Josephson array at offset charge 1/2 on the two-leg ladder: moment bootstrap

On the infinite two-leg ladder, each site has a phase θ and an integer charge n = −i∂/∂θ. A site has 2 leg bonds and 1 rung bond. With ν = n − 1/2 and θ_ij = θ_i − θ_j,
H = ½ Σ ν_i² − 0.05 Σ_leg cos θ_ij − 0.15 Σ_rung cos θ_ij.
Bound the ground-state energy per site, e.

Bounds and proved ranges are rounded outwards (lower ends down, upper ends up). Gaps come from the rounded bounds.

A first lower bound is an uncertainty relation. Let C + iS = 0.05 Σ_leg exp i(θ − θ_j) + 0.15 exp i(θ − θ_rung) around a site, so that C² + S² ≤ 1/16. For A = ν − i(0.9)S, A†A ≥ 0 reads ν² ≥ 0.9C − 0.81S². A site's energy is at least ½ν² − ½C ≥ 0.405C² − 0.05C − 0.0253125, so e ≥ −0.027. Using instead ν² ≥ 1/4 and C ≤ 1/4 gives 0.

Trial states give the upper bounds 0.0897 from a mean-field product with ⟨n⟩ = 0.50 and |⟨exp iθ⟩| = 0.56; 0.0821 from a product of clusters of 4 sites; 0.0826, 0.0801, 0.0798 and 0.0798 from matrix-product states of bond dimension 2, 4, 8 and 12.

The bootstrap works with the moments of a large periodic lattice's ground state, which stays a ground state when averaged over the space group, complex conjugation, the global phase and (θ, ν) → (−θ, −ν). Let 1 be a neighbour of site 0 across a leg bond and 2 be a neighbour across a rung bond, with a prime for another such neighbour, and average over the choices. Products are Weyl-ordered. Then
e = ½⟨ν²⟩ − 0.05⟨cos(θ₀ − θ₁)⟩ − 0.075⟨cos(θ₀ − θ₂)⟩.
Minimizing this under constraints that the ground state obeys gives a lower bound. For any operators O, the matrix ⟨O†O′⟩ is positive (positivity), and ⟨[H, O]⟩ = 0 (stationarity). As no O can lower the energy, the matrix G(O, O′) = ½⟨O†[H, O′] + O′†[H, O]⟩ is positive too (stability). For example,
⟨[H, ν₀ exp i(θ₀ − θ₁)]⟩ = −0.025 − 0.025⟨cos(θ₁ − θ₁′)⟩ − 0.075⟨cos(θ₁ − θ₂)⟩ − ⟨ν₀ν₁ cos(θ₀ − θ₁)⟩ + ⟨ν₀² cos(θ₀ − θ₁)⟩ + 0.025⟨cos(2θ₀ − 2θ₁)⟩ + 0.025⟨cos(2θ₀ − θ₁ − θ₁′)⟩ + 0.075⟨cos(2θ₀ − θ₁ − θ₂)⟩ = 0
⟨[H, ν₀ exp i(θ₀ − θ₂)]⟩ = −0.075 − 0.05⟨cos(θ₁ − θ₂)⟩ − ⟨ν₀ν₂ cos(θ₀ − θ₂)⟩ + ⟨ν₀² cos(θ₀ − θ₂)⟩ + 0.075⟨cos(2θ₀ − 2θ₂)⟩ + 0.05⟨cos(2θ₀ − θ₁ − θ₂)⟩ = 0
G(ν, ν) = 0.05⟨cos(θ₀ − θ₁)⟩ + 0.075⟨cos(θ₀ − θ₂)⟩
G(exp(iθ), exp(iθ)) = 1/2
G(ν exp(iθ), ν exp(iθ)) = 1/8 + (3/2)⟨ν²⟩ + 0.05⟨cos(θ₀ − θ₁)⟩ + 0.075⟨cos(θ₀ − θ₂)⟩
G(exp(iθ), ν exp(iθ)) = 1/4 + ⟨ν²⟩

The first rung is positivity for the operators 1, ν₀, and ν_j and exp ±iθ_0j for the 3 neighbours j of site 0. Later rungs add stationarity and stability, which grow with the moments in use, and these groups of operators (not counting any that the first rung has):
phases (28 operators): exp iθ within seven steps
far (48 operators): ν and exp iθ_ij on bonds with an end within three steps
two-step (14 operators): exp iθ_ik for two-step paths ijk that contain site 0
doubles (24 operators): exp 2iθ_ij on bonds at site 0, and exp ±i(θ_ji + θ_jk) for paths ijk that contain site 0
kicks (20 operators): exp iθ_i times 1, ν_i, ν_j or exp iθ_ij on the same bonds
currents (12 operators): ν_i exp ±iθ_ij there
integers: ⟨O†N(N − 1)O′⟩ is positive for phase factors O, as N = n₀ or n₀ + n_j is a whole number
Each dual certificate is checked in interval arithmetic. Its residual is controlled by a priori bounds from ⟨ν²⟩ ≤ 0.51, which holds because e is at most the energy of n = 0.

Each row keeps the earlier constraints. Where there was a choice, the first column shows the gap that each candidate would leave, and the best was taken. Gaps to 0.0798 are relative to the best trial state's gain over the state n = 0, which is 1/8 − 0.0798 = 0.0452.
gap if added | added | moments | largest matrix | e ≥ | gap | seconds (other candidates excluded)
– | first rung | 13 | 11 | −0.0196 | 220% | 0.01
phases 220%, far 214%, two-step 209%, doubles 202%, kicks 195%, currents 196%, integers 77%, stationarity 220%, stability 220% | integers | 56 | 11 | 0.0452 | 77% | 0.02
phases 77%, far 68%, two-step 67%, doubles 57%, kicks 27%, currents 27%, stationarity 75%, stability 77% | kicks | 71 | 20 | 0.0678 | 27% | 0.04
phases 17%, far 26%, two-step 26%, doubles 27%, currents 21%, stationarity 24%, stability 23% | phases | 131 | 44 | 0.0721 | 17% | 0.08
far 17%, two-step 17%, doubles 17%, currents 12%, stationarity 16%, stability 15% | currents | 133 | 44 | 0.0744 | 12% | 0.08
far 12%, two-step 12%, doubles 12%, stationarity 12%, stability 12% | two-step | 205 | 44 | 0.0746 | 12% | 0.1
far 12%, doubles 12%, stationarity 12%, stability 12% | doubles | 285 | 61 | 0.0746 | 12% | 0.2
far 11%, stationarity 11%, stability 11% | far | 477 | 109 | 0.0747 | 11% | 0.5
stationarity 11%, stability 11% | stability | 816 | 109 | 0.0748 | 11% | 2
– | stationarity | 816 | 109 | 0.0751 | 10% | 2
The last rung has 111 stationarity equations. Its gap is 192% without integers, 12% without currents, 11% without kicks, 11% without stability, 11% without stationarity, 11% without doubles, 11% without two-step, 11% without phases and 11% without far.

Some optimal moments of the first and last rungs follow. They are uncertified, and quantities at an optimum use their unrounded values. Extremizing a moment on the last rung, with the energy held below the best trial state's, proves a range for it. A dash marks a first-rung moment that isn't in e.
moment | first rung | last rung | proved range
⟨ν²⟩ | 0.033 | 0.257 | 0.253 to 0.271
⟨cos(θ₀ − θ₁)⟩ | 0.27 | 0.35 | 0.15 to 0.43
⟨cos(θ₀ − θ₂)⟩ | 0.30 | 0.48 | 0.37 to 0.54
⟨ν₀ν₁⟩ | – | −0.03 | −0.12 to 0.07
⟨cos(2θ₀ − 2θ₁)⟩ | – | −0.02 | −0.06 to 0.08
At the last optimum, G(exp(iθ), ν exp(iθ))² ≤ G(exp(iθ), exp(iθ)) G(ν exp(iθ), ν exp(iθ)) reads 0.507² ≤ 0.500 × 0.564. In all, 0.0751 ≤ e ≤ 0.0798.

With integers, kicks, phases, currents and two-step added, at other Josephson couplings:
factor | e ≥ | trial state's e | ⟨ν²⟩
1/4 | 0.1131 | 0.1144 | 0.2499 to 0.2552
1/2 | 0.1007 | 0.1034 | 0.249 to 0.264
2 | 0.016 | 0.028 | 0.250 to 0.348
4 | −0.120 | −0.097 | 0.26 to 0.49